Stability against breakup of μ⁺ e⁺ e⁺ e⁻ e⁻

Five point charges move in continuous three-dimensional space, with H = Σ pᵢ²/2mᵢ + Σᵢ<ⱼ qᵢqⱼ/rᵢⱼ and ħ = 1. Particles 1 to 5 are μ⁺, e⁺, e⁺, e⁻, e⁻, with charges +1, +1, +1, −1, −1 and masses 206.77, 1, 1, 1, 1 in electron masses, so that energies are in hartree. Only Coulomb forces act, and nothing decays. E is the bottom of the spectrum, at zero total momentum, with identical particles symmetric in space. Labels such as 14 name groups of particles. Is there a bound state, and by how much?

All bounds are rounded outwards (lower ones down, upper ones up). Percentages come from the printed numbers and, except the first trial function's, are rounded down.

By the HVZ theorem the continuum starts at the lowest breakup into two fragments. A trial energy proves binding only against lower bounds on those. A fragment with no attraction counts as 0, and a pair with attraction −g/r and ν = 1/mᵢ + 1/mⱼ has −g²/(2ν). Triples are bounded below by a verified local energy (Barta) or by their pairs, and quadruples by a splitting into triples or by H₂'s clamped-nuclei curve. Upper bounds come from Gaussians or from their own breakups. Rounded outwards:
14 (μ⁺ e⁻), 15: g = 1, ν = 1/206.77 + 1, energy [−0.49760, −0.49759]
24 (e⁺ e⁻), 25, 34, 35: g = 1, ν = 2, energy −0.25
124 (μ⁺ e⁺ e⁻), 125, 134, 135: [−0.49837, −0.49759], not shown to be below its pair 14
145 (μ⁺ e⁻ e⁻): [−0.52777, −0.52505], at least 5.5% below its pair 14
234 (e⁺ e⁺ e⁻), 235: [−0.26380, −0.26200], at least 4.8% below its pair 24
245 (e⁺ e⁻ e⁻), 345: [−0.26380, −0.26200], at least 4.8% below its pair 24
1234 (μ⁺ e⁺ e⁺ e⁻), 1235: [−0.51608, −0.49759]
1245 (μ⁺ e⁺ e⁻ e⁻), 1345: [−0.90342, −0.78625]
2345 (e⁺ e⁺ e⁻ e⁻): [−0.57011, −0.51600]

The breakups, up to symmetry, are:
fragments | their charges | energy
1245 + 3 | 0, +1 | [−0.90342, −0.78625]
234 + 15 | +1, 0 | [−0.76140, −0.75959]
124 + 35 | +1, 0 | [−0.74837, −0.74759]
145 + 23 | −1, +2 | [−0.52777, −0.52505]
2345 + 1 | 0, +1 | [−0.57011, −0.51600]
1234 + 5 | +2, −1 | [−0.51608, −0.49759]
245 + 13 | −1, +2 | [−0.26380, −0.26200]
123 + 45 | +3, −2 | 0
The lowest is 1245 + 3.

A first trial function is exp(−Σ aᵢⱼrᵢⱼ²), with a₁₄ = a₁₅ = 0.12, a₂₄ = a₂₅ = a₃₄ = a₃₅ = 0.013 and the rest zero. Its kinetic energy is (3/2)Σaν ≈ (3/2)(2 × 0.12 × 1.005 + 4 × 0.013 × 2) ≈ 0.518. Each ⟨1/r⟩ is √(8/(πΩ)), where Ω is the pair's resistance in a network of conductances aᵢⱼ: Ω₁₂ = Ω₁₃ = 42.63, Ω₁₄ = Ω₁₅ = 7.591, Ω₂₃ = 76.92, Ω₂₄ = Ω₂₅ = Ω₃₄ = Ω₃₅ = 41.89, Ω₄₅ = 13.70. The potential energy is 2 × 0.2444 − 2 × 0.5792 + 0.1819 − 4 × 0.2466 + 0.4311 ≈ −1.043. The total, about −0.525, is 42% short of −0.90342.

Sums of such Gaussians, symmetrized and with every aᵢⱼ locally optimized as a random search adds terms, under a growing cap on their widths, give in ball arithmetic the upper bounds U. Margins are relative, and rounded down.
Gaussians | U | margin below −0.90342 | below −0.78625 (no proof) | seconds
1 | −0.662 | −26.8% | −15.9% | 0.04
4 | −0.761 | −15.8% | −3.22% | 0.2
12 | −0.794 | −12.2% | 0.985% | 1.2
35 | −0.80476 | −11.0% | 2.35% | 3.8
100 | −0.80690 | −10.7% | 2.62% | 11
300 | −0.80728 | −10.7% | 2.67% | 61

The best U is 0.021 below the fragments' own upper bound, but two upper bounds prove nothing. Binding stays unproved until 1245 + 3 can be shown to lie above −0.80728. A separate splitting of H into triples gives E ≥ −1.2094, so the binding energy is at most 0.424.

In the last trial state (⟨1/r⟩ is rounded so as to raise the energy, and ⟨r⟩ is uncertified):
pairs | qᵢqⱼ | ⟨1/r⟩ | ⟨r⟩ | ⟨r⟩ of the pair alone
12, 13 | +1 | 0.27419 | 4.96 | –
14, 15 | −1 | 0.72620 | 2.30 | 1.51
23 | +1 | 0.17147 | 7.39 | –
24, 25, 34, 35 | −1 | 0.31380 | 4.97 | 3.00
45 | +1 | 0.37322 | 3.53 | –